Exactly solvable pieces for the spin-1 Heisenberg model on a 1/2-depleted face-centred cubic lattice, J = (1, 1/2, 1/4)

Spins 1 sit on an infinite face-centred cubic lattice with 1/2 of its sites removed. Its 3D cell has four sites (A1 to A4), and A3(0,0,1) is A3 shifted by (0,0,1) cells. Each cell's twelve bonds form three symmetry classes:
class 1, J₁ = 1: A1–A3(0,0,1), A2–A4(0,−1,0) (making dimers)
class 2, J₂ = 1/2: A1–A3, A2–A4 (making dimers)
class 3, J₃ = 1/4: A1–A2, A1–A2(1,0,0), A1–A4, A1–A4(1,0,0), A2–A3, A2–A3(−1,0,0), A3–A4, A3–A4(1,0,0) (making one-dimensional strands)
H = Σ J Sᵢ·Sⱼ counts each bond once, with ħ = 1. Bound the ground-state energy per site, e.

Decimal bounds are rounded outwards (lower ones down, upper ones up). Gaps and percentages come from the printed numbers.

Let cₖ be the mean of ⟨S·S⟩ over class k. The classes have 1/2, 1/2 and 2 bonds per site, so e = (1/2)c₁ + (1/4)c₂ + (1/2)c₃. An operator inequality on a small piece, averaged over its symmetry copies, constrains c₁, c₂ and c₃ in any state. Minimizing e under such constraints gives a lower bound. A piece's sites are numbered as listed, and a sum of spins shares its letter with its quantum number.

Single bonds allow −2 ≤ c₁, c₂, c₃ ≤ 1, so e ≥ −5/2, with the optimum c = (−2, −2, −2).

Stars.
(a) On the two-arm star {A1, A2, A3(0,0,1)}, K = S₂+S₃ and T = S₁+K give S₁·K = (1/2)T(T+1) − (1/2)K(K+1) − 1, with minimum −3 at (K, T) = (2, 1) (next −2 at (1, 0), then −1 at (1, 1) and (2, 2)). Its bonds 1–3 (class 1) and 1–2 (class 3) give c₁ + c₃ ≥ −3, which the last optimum's −4 violates.
(b) On the three-arm star {A1, A2, A3, A3(0,0,1)}, K = S₂+S₃+S₄ and T = S₁+K give S₁·K = (1/2)T(T+1) − (1/2)K(K+1) − 1, with minimum −4 at (K, T) = (3, 2) (next −3 at (2, 1), then −2 at (1, 0)). Its bonds 1–4 (class 1), 1–3 (class 2) and 1–2 (class 3) give c₁ + c₂ + c₃ ≥ −4, which the last optimum's −6 violates.
By (a) and (b), e = (1/4)(c₁ + c₃) + (1/4)(c₁ + c₂ + c₃) ≥ −3/4 − 1 = −7/4, now at c = (−2, −1, −1).

Simplices.
(c) On the tetrahedron {A1, A2, A3, A4}, T = S₁+S₂+S₃+S₄ gives S₁·S₂ + S₁·S₃ + S₁·S₄ + S₂·S₃ + S₂·S₄ + S₃·S₄ = (1/2)T(T+1) − 4, with minimum −4 at T = 0 (next −3 at 1, then −1 at 2). Its bonds 1–3, 2–4 (class 2) and 1–2, 1–4, 2–3, 3–4 (class 3) give 2c₂ + 4c₃ ≥ −4, which the last optimum's −6 violates.
By c₁ ≥ −2 and (c), e = (1/2)c₁ + (1/8)(2c₂ + 4c₃) ≥ −1 − 1/2 = −3/2, now at c = (−2, −1, −1/2).

Complete multipartite pieces.
(d) On the square {A1, A2, A3, A4} (opposite corners first), K = S₁+S₂, L = S₃+S₄ and T = K+L give K·L = (1/2)T(T+1) − (1/2)L(L+1) − (1/2)K(K+1), with minimum −6 at (K, L, T) = (2, 2, 0) (next −5 at (2, 2, 1)). Its bonds 1–3, 2–4 (class 2) and 1–4, 2–3 (class 3) give 2c₂ + 2c₃ ≥ −6, which the last optimum's −3 satisfies.
They gain nothing, as c = (−2, −1, −1/2) still satisfies both inequalities kept for these pieces. The other is 8c₃ ≥ −10, from equal weights on the complete bipartite graph of 2 + 4 sites {A1, A3, A2, A4, A2(1,0,0), A4(1,0,0)}.

Pieces with weighted inner bonds.
(e) On the 5-site piece {A1, A3(0,0,1), A2, A3, A4}, K = S₃+S₄+S₅, L = S₂+K and T = S₁+L give 2S₁·L + S₃·S₄ + S₃·S₅ + S₄·S₅ = T(T+1) − L(L+1) + (1/2)K(K+1) − 5, with minimum −8 at (K, L, T) = (1, 2, 1) and (2, 3, 2) (next −7 at (0, 1, 0) and (3, 4, 3)). Its bonds 1–2 (class 1), 1–4, 3–5 (class 2) and 1–3, 1–5, 3–4, 4–5 (class 3), counted with their weights, give 2c₁ + 3c₂ + 6c₃ ≥ −8, which the last optimum's −10 violates.
By c₁ ≥ −2 and (e), e = (1/3)c₁ + (1/12)(2c₁ + 3c₂ + 6c₃) ≥ −2/3 − 2/3 = −4/3, now at c = (−2, 1/3, −5/6).

Trial states give upper bounds.
Put A3 and A4 down and A1 and A2 up in every cell. Then 2 of 2, 2 of 2 and 4 of 8 bonds are antiparallel, so c = (−1, −1, 0) and e ≤ −3/4 = −0.75.
On each antiparallel bond of class 1, with i up and j down, now apply exp(−2iθ SˣᵢSʸⱼ), and write s = sin θ, u = cos θ. These gates commute, and a partner of spin S shortens a site's mean spin by u^(2S). Summing 2S over a site's partners gives m = 2. With g = uᵐ⁻¹, a gated bond's ⟨S·S⟩ is multiplied by gᵢgⱼ + s(gᵢ + gⱼ), and any other's by u^(2S) for each partner that its ends don't share:
  c₁ = −u² − 2su
  c₂ = −u⁴
  c₃ = 0
At s = 0.4, c ≈ (−1.5732, −0.7056, 0) and e ≤ −0.9630.
Or isolate the bonds {A1, A3(0,0,1)} and {A2, A4(0,−1,0)}, repeated in every cell. Rotation-averaged ground states make all other bonds vanish. So e ≤ (−2 × 2)/4 = −1.

Each row keeps the pieces above it, except in the last column. Gaps run from the exact fractions above to the −1 of the product of pieces, relative to its magnitude.
pieces added | inequalities kept for these pieces (the strongest for each left side) | e ≥ | gap | e ≥ from these and single bonds
single bonds | 6 | −2.5000 | 150% | −2.5000
stars | 13 | −1.7500 | 75% | −1.7500
simplices | 1 | −1.5000 | 50% | −1.5000
complete multipartite pieces | 2 | −1.5000 | 50% | −2.0625
pieces with weighted inner bonds | 95 | −1.3334 | 33% | −1.3334
The last column also rests on:
  for complete multipartite pieces, e = (1/2)c₁ + (1/8)(2c₂ + 2c₃) + (1/32)(8c₃) ≥ −1 − 3/4 − 5/16 = −33/16
Of the inequalities kept in all rows together, 105 aren't printed above, as no bound in the table needs them.

So −1.3334 ≤ e ≤ −1.0000. The product of pieces, with c = (−2, 0, 0), leaves slack 0 in c₁ ≥ −2 and 4 in (e). Multiplied by 1/3 and 1/12, that is 0% and 100% of the gap of 1/3. With e ≤ −1, single bonds and the lettered inequalities force c₁ ≤ −1.000; c₃ ≥ −1.500.

Varying J₃ alone also uses:
  c₁ + c₂ ≥ −3, from equal weights on the two-arm star {A1, A3, A3(0,0,1)}
  4c₃ ≥ −5, from equal weights on the four-arm star {A1, A2, A4, A2(1,0,0), A4(1,0,0)}
  2c₁ + 2c₂ + 8c₃ ≥ −10, from weights 2 (1–2, 1–3, 1–4, 1–5, 1–6) and 1 (3–4, 5–6) on the 6-site piece {A1, A3(0,0,1), A2, A4, A2(1,0,0), A4(1,0,0)}
The bound is then a broken line:
J₃ | optimal c | e ≥
0 to 1/4 | (−2, −1, −1/6) | −5/4 − (1/3)J₃
1/4 to 1/2 | (−2, 1/3, −5/6) | −11/12 − (5/3)J₃
1/2 to 1 | (−2, 1, −1) | −3/4 − 2J₃
1 to 2 | (−1, 1, −5/4) | −1/4 − (5/2)J₃